The lowest S° level of four bosons on a centre of charge 5, from its neighbours in Z

Four identical spinless bosons of unit mass and charge −1 move around a fixed charge Z = 5. In the continuum and in atomic units, H = Σᵢ(pᵢ²/2 − 5/rᵢ) + Σᵢ<ⱼ 1/rᵢⱼ. The sector S° has L = 0 and odd parity, with multiplets at E₁ ≤ E₂ ≤ …. Separate calculations give lower bounds on E₁ for two other values of the attracting charge Z, and for each a trial state with kinetic energy at most T, ⟨Σ1/rᵢ⟩ at least A and repulsion at most B:
Z | E₁ ≥ | T | A | B
4 | −9.4541 | 9.4458 | 5.0872 | 1.4576
6 | −22.4716 | 22.4676 | 7.9343 | 2.6710
What do these prove about E₁ at Z = 5, with no new integrals?

Bounds are rounded outwards (lower ones down, upper ones up), with square roots rounded up, and E₁/Z² and the level without repulsion down. Gaps come from the printed bounds.

E₁ is a minimum over states, so each row gives an upper bound T − 5A + B. Shrinking all lengths by s makes that s²T − s(5A − B), whose least value is −(5A − B)²/(4T).
From Z = 4: 5A − B = 23.9784, so E₁ ≤ −14.5326 as it stands, and E₁ ≤ −15.2174 at s ≈ 1.2693.
From Z = 6: 5A − B = 37.0005, so E₁ ≤ −14.5329 as it stands, and E₁ ≤ −15.2334 at s ≈ 0.8234.

Without repulsion the sector begins with 1s2p3p4p and 1s2p3d4d at −17.7952, so E₁ ≥ −(205/288)Z² ≥ −17.7952. Gaps below are measured from −15.2334, relative to the 2.5618 between these two.

1. In lengths 1/Z, H/Z² has a unit attracting charge and a positive repulsion of strength 1/Z. So E₁/Z² can only rise as Z falls, and E₁ ≥ (5/6)² × (−22.4716) ≥ −15.6053, a gap of 15%.
2. A minimum of linear functions of Z is concave, and lies above its chords. As 5 = (1/2)·4 + (1/2)·6, E₁ ≥ (1/2)(−9.4541) + (1/2)(−22.4716) ≥ −15.9629, a gap of 28%. Even −(205/288)Z² alone would lose (205/288) × 1 × 1 = 0.712 to this chord, against the 0.730 lost here.
3. Likewise E₁/Z² is concave in 1/Z. As 1/5 = (2/5)/4 + (3/5)/6, E₁ ≥ 25[(2/5)(−0.5908813) + (3/5)(−0.6242112)] ≥ −15.2720, a gap of 1.5%.
4. By the dilation above, √(−E₁) is a maximum of the linear functions (ZA − B)/(2√T), so it's convex in Z. Then √(−E₁) ≤ (1/2) × 3.074753 + (1/2) × 4.740422, and E₁ ≥ −15.2693, a gap of 1.4%.
5. Its slope never exceeds the limit √(205/288), so Z = 4 alone gives √(−E₁) ≤ 3.074753 + 1 × 0.843686, and E₁ ≥ −15.3542, a gap of 4.7%.

Thus −15.2693 ≤ E₁ ≤ −15.2334, by step 4. Uncertified, an interpolation of separate variational energies at Z = 4, 6, 10 and 18 gives E₁ ≈ −15.2450, and step 4 with those energies as inputs gives −15.2623. So of the gap of 0.0359, about 0.0116 is in the borrowed trial state, 0.0173 in the chord and 0.0070 in the given lower bounds.